Weighted cluster bounds for the ionic Hubbard model on a branched chain with five sites per cell at n = 4/5

Spin-½ electrons move on an infinite one-dimensional lattice with sites A, B, C, D and E in each cell. Each cell's bonds, with the far end's cell offset in brackets, are of three types:
  α: A–C, A–D
  β: B–E
  γ: D–E, E–C(1)
Coordination numbers are 2 for A, C and D, 1 for B, and 3 for E.

  H = −Σ_bonds t T_ij + Σ_sites [U d_i + ε n_i],

with T_ij = Σ_σ (c†_iσ c_jσ + h.c.), n_i = n_i↑ + n_i↓ and d_i = n_i↑ n_i↓. Here t = 1 and U = 10; ε = −2 on A and E; ε = 2 on B, C and D. There are n = 4/5 electrons per site, or 4 per cell, and e is the ground-state energy per site. How well do clusters of 2 to 8 sites, and stars, bound e from below?

Bounds are rounded outwards (lower ones down, upper ones up), and levels are rounded down unless marked “about”. Unless stated otherwise, gaps and percentages come from the printed numbers.

Single bonds. Sharing each site's terms equally among its bonds writes H − μ Σ n_i, with μ = 1.5, as a sum of two-site operators h.
  α, 2 per cell (1 = A, 2 = C): h = −T_12 + 5(d_1 + d_2) − 1.75 n_1 + 0.25 n_2. With N = 0 to 4 electrons the lowest levels are 0, −0.75 − √2 ≥ −2.1643, −2.2853, 2.75 − √2 ≥ 1.3357 and 7.
  β, 1 per cell (1 = B, 2 = E): h = −T_12 + 10 d_1 + (10/3) d_2 + 0.5 n_1 − (7/6) n_2. The levels are 0, −1/3 − (1/6)√61 ≥ −1.6351, −1.5959, 17/3 − (1/6)√661 ≥ 1.3816 and 12.
  γ, 2 per cell (1 = D, 2 = E): h = −T_12 + 5 d_1 + (10/3) d_2 + 0.25 n_1 − (7/6) n_2. The levels are 0, −11/24 − (1/24)√865 ≥ −1.6838, −1.8817, 67/24 − (1/24)√1945 ≥ 0.9540 and 6.5.
A cell has ⟨Σ n_i⟩ = 4, so e ≥ [2 × (−2.2853) − 1.6351 + 2 × (−1.8817) + 1.5 × 4]/5 ≥ −0.7939.

Stars. Give each site its own terms, with μ = 2.5, and half of each of its bonds. Its neighbours then enter through a single orbital 2, with hopping ½√(Σt²).
  A: Σt² = 2 × 1², so h = −√0.5 T_12 + 10 d_1 − 4.5 n_1, with lowest level −4.8754 at N = 2.
  B: Σt² = 1², so h = −0.5 T_12 + 10 d_1 − 0.5 n_1, with lowest level −1.0336 at N = 2.
  C and D: Σt² = 2 × 1², so h = −√0.5 T_12 + 10 d_1 − 0.5 n_1, with lowest level −1.3420 at N = 2.
  E: Σt² = 3 × 1², so h = −√0.75 T_12 + 10 d_1 − 4.5 n_1, with lowest level −5.0455 at N = 2.
So e ≥ [−4.8754 − 1.0336 + 2 × (−1.3420) − 5.0455 + 2.5 × 4]/5 = −0.7277.

Upper bounds come from trial states. Uncorrelated sites, filled at random so as to minimize just the on-site terms, have energy 0. A Hartree–Fock state (local spins up to 0.46, hardly any net spin, densities that differ by up to 0.49 on equivalent sites) gives e ≤ −0.25256. Matrix-product states of bond dimension 16, 40 and 100 give e ≤ −0.42917, −0.42976 and −0.42977. A gap is the distance from a lower bound to −0.42977, relative to the energy 0.42977 gained over the uncorrelated sites.

Anderson's clusters. Averaging a ground state over the lattice's symmetries keeps its energy and gives equivalent terms equal means. The equivalent sites are C ~ D. So if a cluster operator h has the same total coefficient, for each type of term, as one cell of H − μ Σ n_i, then 5e − 4μ = ⟨h⟩, which is at least the lowest level λ of h over all sectors of particle number and Sᶻ. Each bound has its own best μ, and a cluster's means refer to a mixture of the lowest states of h with the right density. Several clusters (I, II, …) may share h, and then their λ add. In equal sharing, each of them counts once for every symmetric copy that it has per cell. The table gives the lower bound on e when each total is shared equally, and when the shares are optimized. Sites are named by position, so B1 is site B of cell 1.
row | sites | bonds | largest sector | equal weights | optimized | gap | seconds
(a) | B0 D0 E0; A0 C0 D0 | 1β 1γ; 2α | 9 | −0.61784 | −0.60740 | 41% | 0.1
(b) | A0 D0 E0; B0 D0 E0 | 1α 1γ; 1β 1γ | 9 | −0.67124 | −0.57759 | 34% | 0.2
(c) | A0 B0 D0 E0 | 1α 1β 1γ | 36 | −0.52587 | −0.52587 | 22% | <0.1
(d) | A0 B0 D0 E0 C1 | 1α 1β 2γ | 100 | −0.56613 | −0.50203 | 17% | 0.2
(e) | A0 B0 D0 E0 A1 C1 | 2α 1β 2γ | 400 | −0.47664 | −0.47664 | 11% | 0.2
(f) | B0 E0 A1 B1 C1 D1 E1 | 2α 2β 2γ | 1225 | −0.48662 | −0.48662 | 13% | 0.5
(g) | A0 B0 C0 D0 E0 A1 C1 | 3α 1β 2γ | 1225 | −0.46999 | −0.44436 | 3.4% | 2
(h) | A0 B0 C0 D0 E0 A1 C1 D1 | 4α 1β 2γ | 4900 | −0.46144 | −0.43839 | 2.0% | 10
With equal weights (d) and (f) each lose to some smaller cluster. Optimized, (g) with 7 sites beats every equal-weight row.

Number the sites as listed, from 1. Row (a) has bonds β 13, γ 23 in I and α 12 13 in II. Its optimized weights, at μ = 2.55, round to
  h on I = −T_13 − 2 T_23 + 10 d_1 + 12.05 d_2 + 10 d_3 − 0.55 n_1 − 0.44 n_2 − 4.55 n_3.
  h on II = −2(T_12 + T_13)/2 + 10 d_1 + 7.95(d_2 + d_3)/2 − 4.55 n_1 − 0.66(n_2 + n_3)/2.
With 0, 1, 2, … electrons the lowest levels are about 0.00, −5.54, −7.194, −7.199, −0.98, 8.74, 20.97 on I; 0.00, −4.98, −6.042, −6.041, −2.90, 1.30, 7.53 on II. The proved minima give e ≥ [−7.19893 − 6.04163 + 2.55 × 4]/5 ≥ −0.60812. A separate certificate, not shown, has less rounded coefficients, and its own minima over all particle numbers give −0.60740.

Row (b) has bonds α 12, γ 23 in I and β 13, γ 23 in II. Its optimized weights, at μ = 2.07, round to
  h on I = −2 T_12 − 1.49 T_23 + 10 d_1 + 17.84 d_2 + 4.51 d_3 − 4.07 n_1 + 0.25 n_2 − 1.53 n_3.
  h on II = −T_13 − 0.51 T_23 + 10 d_1 + 2.16 d_2 + 5.49 d_3 − 0.07 n_1 − 0.39 n_2 − 2.54 n_3.
The levels are about 0.00, −4.95, −7.382, −7.382, −4.16, 3.10, 21.65 on I; 0.00, −2.98, −3.786, −3.786, −2.05, 1.58, 11.65 on II. The proved minima give e ≥ [−7.38194 − 3.78623 + 2.07 × 4]/5 ≥ −0.57764. A separate certificate with less rounded coefficients gives −0.57759.

Row (d) has bonds α 13, β 24, γ 34 45. Its optimized weights, at μ = 1.98, round to
  h = −2 T_13 − T_24 − 1.58 T_34 − 0.42 T_45 + 10 d_1 + 10 d_2 + 18.97 d_3 + 1.03 d_5 + 10 d_4 − 3.98 n_1 + 0.02 n_2 − 0.01 n_3 + 0.05 n_5 − 3.98 n_4.
The levels are about 0.00, −5.30, −9.65, −10.408, −10.430, −10.13, −9.02, −3.24, 4.45, 14.75, 34.20. The proved minimum gives e ≥ [−10.43016 + 1.98 × 4]/5 ≥ −0.50204. A separate certificate with less rounded coefficients gives −0.50203.

Row (g) has bonds α 13 14 67, β 25, γ 45 57. In its certificate, at μ = 2.41, h is the sum over rows of the coefficient times the average of the operators.
operators | equal share | mean at equal shares (uncertified) | optimized coefficient, rounded
T_ij on α bonds, total −2:
  T_13 | 1/3 | 1.06 | −0.56
  T_14 | 1/3 | 0.75 | −1.14
  T_67 | 1/3 | 0.77 | −0.3
T_ij on γ bonds, total −2:
  T_45 | 1/2 | 0.75 | −1.1
  T_57 | 1/2 | 0.64 | −0.9
d_i on A, total 10:
  d_1 | 1/2 | 0.09 | 8.62
  d_6 | 1/2 | 0.05 | 1.38
d_i on C and D, total 20:
  d_3 | 1/3 | 0.01 | 2.51
  d_4 | 1/3 | 0.01 | 11.82
  d_7 | 1/3 | 0.01 | 5.67
n_i on A, total −4.41:
  n_1 | 1/2 | 1.03 | −3.91
  n_6 | 1/2 | 1.02 | −0.5
n_i on C and D, total −0.82:
  n_3 | 1/3 | 0.73 | −0.21
  n_4 | 1/3 | 0.52 | −0.47
  n_7 | 1/3 | 0.73 | −0.14
The terms that leave no choice add −T_25 + 10 d_2 + 10 d_5 − 0.41 n_2 − 4.41 n_5.
The levels are about 0.00, −5.13, −9.41, −10.71, −11.38, −11.860, −11.863, −11.74, −10.72, −8.43, −3.64, 1.68, 8.31, 18.15, 29.90. The proved minimum gives e ≥ [−11.86254 + 2.41 × 4]/5 ≥ −0.44451. A separate certificate with less rounded coefficients gives −0.44436. Equal weights let ⟨T_13⟩ exceed ⟨T_14⟩ by 0.31, and the optimum brings both to about 0.82.

Reweighting (g) gains 0.02563, or 64% of its gap at equal weights. By the unrounded bounds of separate runs, reweighting only T_ij gives 35% of that gain, only n_i gives 29% and only d_i gives 16%. Reweighting all but T_ij gives 65%, all but n_i gives 62% and all but d_i gives 49%.

The gap 0.01459 of (g) splits among the terms of H by the difference of their uncertified means:
term | coefficient per site | mean in the bound | in the best trial state | part of the gap
T_ij on α bonds | −0.4 | 0.82449 | 0.80487 | 0.00785
T_ij on β bonds | −0.2 | 0.87645 | 0.91314 | −0.00734
T_ij on γ bonds | −0.4 | 0.64352 | 0.59156 | 0.02078
d_i on A | 2 | 0.06596 | 0.06501 | −0.00190
d_i on B | 2 | 0.00499 | 0.00579 | 0.00160
d_i on C and D | 4 | 0.00852 | 0.00794 | −0.00232
d_i on E | 2 | 0.07793 | 0.07793 | 0.00000
n_i on A | −0.4 | 1.01397 | 1.01237 | 0.00064
n_i on B | 0.4 | 0.68998 | 0.72499 | 0.01400
n_i on C and D | 0.8 | 0.64646 | 0.62639 | −0.01606
n_i on E | −0.4 | 1.00313 | 1.00985 | −0.00269
These approximate parts add up to 0.01456.

Result: −0.43839 ≤ e ≤ −0.42977, a gap of 2.0%. The lower bound comes from row (h), by a separate certificate that is not shown. The best mean-field energy found, −0.25256, is too high by 0.17721 to 0.18583.